Weighted clusters for the transverse-field Ising antiferromagnet on the bilayer anisotropic triangular lattice, J = (0.2, 1, 0.4), h = 1.2

Spins 1/2 with Pauli matrices X, Y, Z sit on the infinite bilayer anisotropic triangular lattice. Its 2D cell has two sites (A1, A2), and A1(0,1) is A1 shifted by (0,1) cells. Each cell's seven bonds form three symmetry classes:
class 1, J₁ = 0.2: A1–A1(0,1), A1–A1(1,−1), A2–A2(0,1), A2–A2(1,−1) (in a layer, making separate nets)
class 2, J₂ = 1: A1–A1(1,0), A2–A2(1,0) (in a layer, making chains)
class 3, J₃ = 0.4: A1–A2 (rungs, making dimers)
H = Σ J ZᵢZⱼ − h Σ Xᵢ counts each bond once, with h = 1.2. Bound the ground-state energy per site, e.

Bounds are rounded outwards (lower ones down, upper ones up). Unless stated otherwise, gaps and percentages come from the printed numbers.

Let z₁, z₂, z₃ be the means of ⟨ZZ⟩ over each class and x that of ⟨X⟩ over the sites. Then e = 0.4 z₁ + z₂ + 0.2 z₃ − 1.2 x. A site's X term anticommutes with its half of its bonds, of norm 1.6. Their squares add, so e ≥ −√(1.2² + 1.6²) ≥ −2.0000.

Any state bounds e from above. These repeat a unit along the given cell vectors, perhaps with commuting or disjoint gates on top, so that interval arithmetic can evaluate them on the infinite lattice.
optimized unit | repeated by | e ≤
four unentangled spins | (1,1) (1,−1) | −1.5 + 10⁻⁶
four spins with 14 commuting gates exp(−iθSᶻSᶻ), one a bond, in local axes | (1,1) (1,−1) | −1.5123
one 16-site cluster | (3,−1) (1,−3) | −1.5114
one 16-site cluster joined by two 4-site gates | (3,−1) (1,−3) | −1.5134

For Anderson's cluster bound, spread one cell's total couplings, 0.8 for z₁, 2 for z₂, 0.4 for z₃ and −2.4 for x, over the matching terms in a cluster, to make an operator W. Averaged over its symmetry copies, ⟨W⟩ = 2e in the ground state, so e ≥ λ/2 for its lowest eigenvalue λ. The weights can be tuned, and other terms added with weights that cancel over equivalent places, since neither changes that average. These are five of 38 clusters tried with tuned weights, each the best trade-off of bound and simplicity in its size range, except IV, picked as a weaker contrast:
I, a triangle with three of its twelve neighbours: A1, A1(1,0), A1(0,1), A2(0,1), A1(1,1), A1(−1,1)
II, a class-2 bond with six of its ten neighbours: A1, A1(1,0), A1(0,1), A1(1,−1), A2, A2(1,0), A1(−1,0), A1(2,0)
III, a triangle with seven of its twelve neighbours: A1, A1(1,0), A1(0,1), A1(1,−1), A1(1,1), A1(−1,1), A1(−1,0), A1(2,0), A2, A2(1,0)
IV, a class-3 bond with eight of its twelve neighbours: A1, A2, A1(0,1), A1(0,−1), A2(0,1), A2(0,−1), A1(1,−1), A1(−1,1), A2(1,−1), A2(−1,1)
V, a triangle with eight of its twelve neighbours and one further site: A1, A1(1,0), A1(0,1), A1(1,−1), A2(0,1), A2, A2(1,0), A2(1,−1), A1(1,1), A1(−1,1), A1(−1,0), A1(2,0)

The table has certified lower bounds on e, with the number of free weights in brackets. The gap is from a row's best bound to the best trial state's energy, relative to that energy's magnitude, 1.5134.
cluster | sites | bonds by class | equal weights | tuned weights | added pair terms | added three-site terms | gap | seconds
I | 6 | 4+3+1 | −1.6560 | −1.5695 (5) | −1.5690 (9) | −1.5665 (23) | 3.5% | 0.3
II | 8 | 4+4+2 | −1.7076 | −1.5507 (5) | −1.5420 (12) | −1.5417 (37) | 1.9% | 2
III | 10 | 8+6+2 | −1.6454 | −1.5424 (11) | −1.5391 (41) | not run | 1.7% | 6
IV | 10 | 8+4+5 | −1.6799 | −1.6174 (2) | −1.6174 (4) | −1.6160 (11) | 6.8% | 0.9
V | 12 | 12+6+4 | −1.6597 | −1.5423 (17) | −1.5384 (76) | not run | 1.7% | 41
On V, tuned weights close 80% of the gap from −1.6597 and added pair terms 2.7%. The 8 sites of II beat the 10 of IV by 0.0743.

Number the sites of III from 1 to 10. Each row's terms share its weight evenly.
for | terms | equal weight | mean in a ground state of that W | tuned weight
z₁ | 1–3, 2–3 | 0.2 | −0.022 | 0.22
z₁ | 1–4, 2–4 | 0.2 | −0.023 | 0.2
z₁ | 1–6, 2–5 | 0.2 | −0.012 | 0.2
z₁ | 5–8, 6–7 | 0.2 | −0.076 | 0.18
z₂ | 1–2 | 1/3 | −0.819 | 0.98
z₂ | 1–7, 2–8 | 2/3 | −0.701 | 1.04
z₂ | 3–5, 3–6 | 2/3 | −0.633 | 0.01
z₂ | 9–10 | 1/3 | −0.765 | −0.03
z₃ | 1–9, 2–10 | 0.4 | −0.762 | 0.4
x | 1, 2 | −0.48 | 0.420 | −1.86
x | 3 | −0.24 | 0.639 | −0.01
x | 4 | −0.24 | 0.997 | 0
x | 5, 6 | −0.48 | 0.759 | 0
x | 7, 8 | −0.48 | 0.679 | −0.43
x | 9, 10 | −0.48 | 0.535 | −0.1
Equal weights let x be 0.420 on site 1 but 0.997 on the equivalent site 4. Tuning gives these two terms the weights −0.93 and 0, and both means become 0.629 in a mixture of the tuned W's lowest states. With these rounded weights, interval Cholesky factorization proves W ≥ −3.0858, so e ≥ −1.5429. The table's −1.5424 comes from a separate certificate, with the weights tuned to seven decimals.

That optimum still tells apart operators that the lattice makes equivalent. Added terms equalize the sets (a) and (b) in turn, each the best of up to four tried, using four of the 30 further free weights.
set | added terms | mean just before its turn | weight
(a) | Y₁Y₁₀, Y₂Y₉ | −0.039 | 0.067
(a) | Y₇Y₉, Y₈Y₁₀ | −0.144 | −0.067
(b) | Y₁Y₃, Y₂Y₃ | 0.024 | −0.021
(b) | Y₁Y₄, Y₂Y₄ | 0.023 | −0.026
(b) | Y₂Y₅, Y₁Y₆ | 0.025 | 0.01
(b) | Y₅Y₈, Y₆Y₇ | 0.063 | 0.037
The 15 earlier weights are now 0.195, 0.171, 0.225, 0.209, 0.978, 1.072, 0.006, −0.056, 0.4, −1.889, −0.005, 0, −0.006, −0.433, −0.067. With this rounding, W ≥ −3.0802, so e ≥ −1.5401, a gain of 0.0028. With unrounded weights, the two steps bring 84% and 16% of the gain. The table's −1.5391 comes from a separate certificate, with all 41 free weights tuned to seven decimals.

The best lower bound is the table's entry for V with added pair terms, whose certificate isn't printed. So −1.5384 ≤ e ≤ −1.5134, which is 0.0134 to 0.0384 below the unentangled state's −1.5. Diagonalizing 16 sites with periods (3,−2) (1,2) gives an uncertified −1.5247.
uncertified mean | optimum of cluster V | best trial state | difference × coefficient in e
z₁ | −0.0303 | 0.0000 | 0.0121
z₂ | −0.6599 | −0.7174 | −0.0575
z₃ | −0.6200 | −0.6884 | −0.0137
x | 0.6186 | 0.5487 | 0.0839
The last column adds up to 0.0248, which differs from cluster V's gap of 0.0250 owing to rounding.

Retuning cluster III, without added terms, at other values of h gives these bounds, beside its uncertified means:
h | e ≥ | z₁ | z₂ | z₃ | x
0.45 | −1.2432 | −0.003 | −0.96 | −0.96 | 0.19
0.7 | −1.3069 | −0.01 | −0.90 | −0.90 | 0.32
0.95 | −1.4048 | −0.02 | −0.79 | −0.78 | 0.47
1.45 | −1.7163 | −0.05 | −0.51 | −0.45 | 0.75
1.7 | −1.9156 | −0.05 | −0.41 | −0.33 | 0.83
2.2 | −2.3555 | −0.05 | −0.29 | −0.20 | 0.91
Used as a trial state at another h, the original ground state has energy e + (−x)(h − 1.2), which can't be below that row's bound. Since e ≤ −1.5134, h = 1.7 gives x ≤ (−1.9156 + 1.5134)/(−0.5) ≤ 0.805 and h = 0.95 gives x ≥ (−1.4048 + 1.5134)/0.25 ≥ 0.434.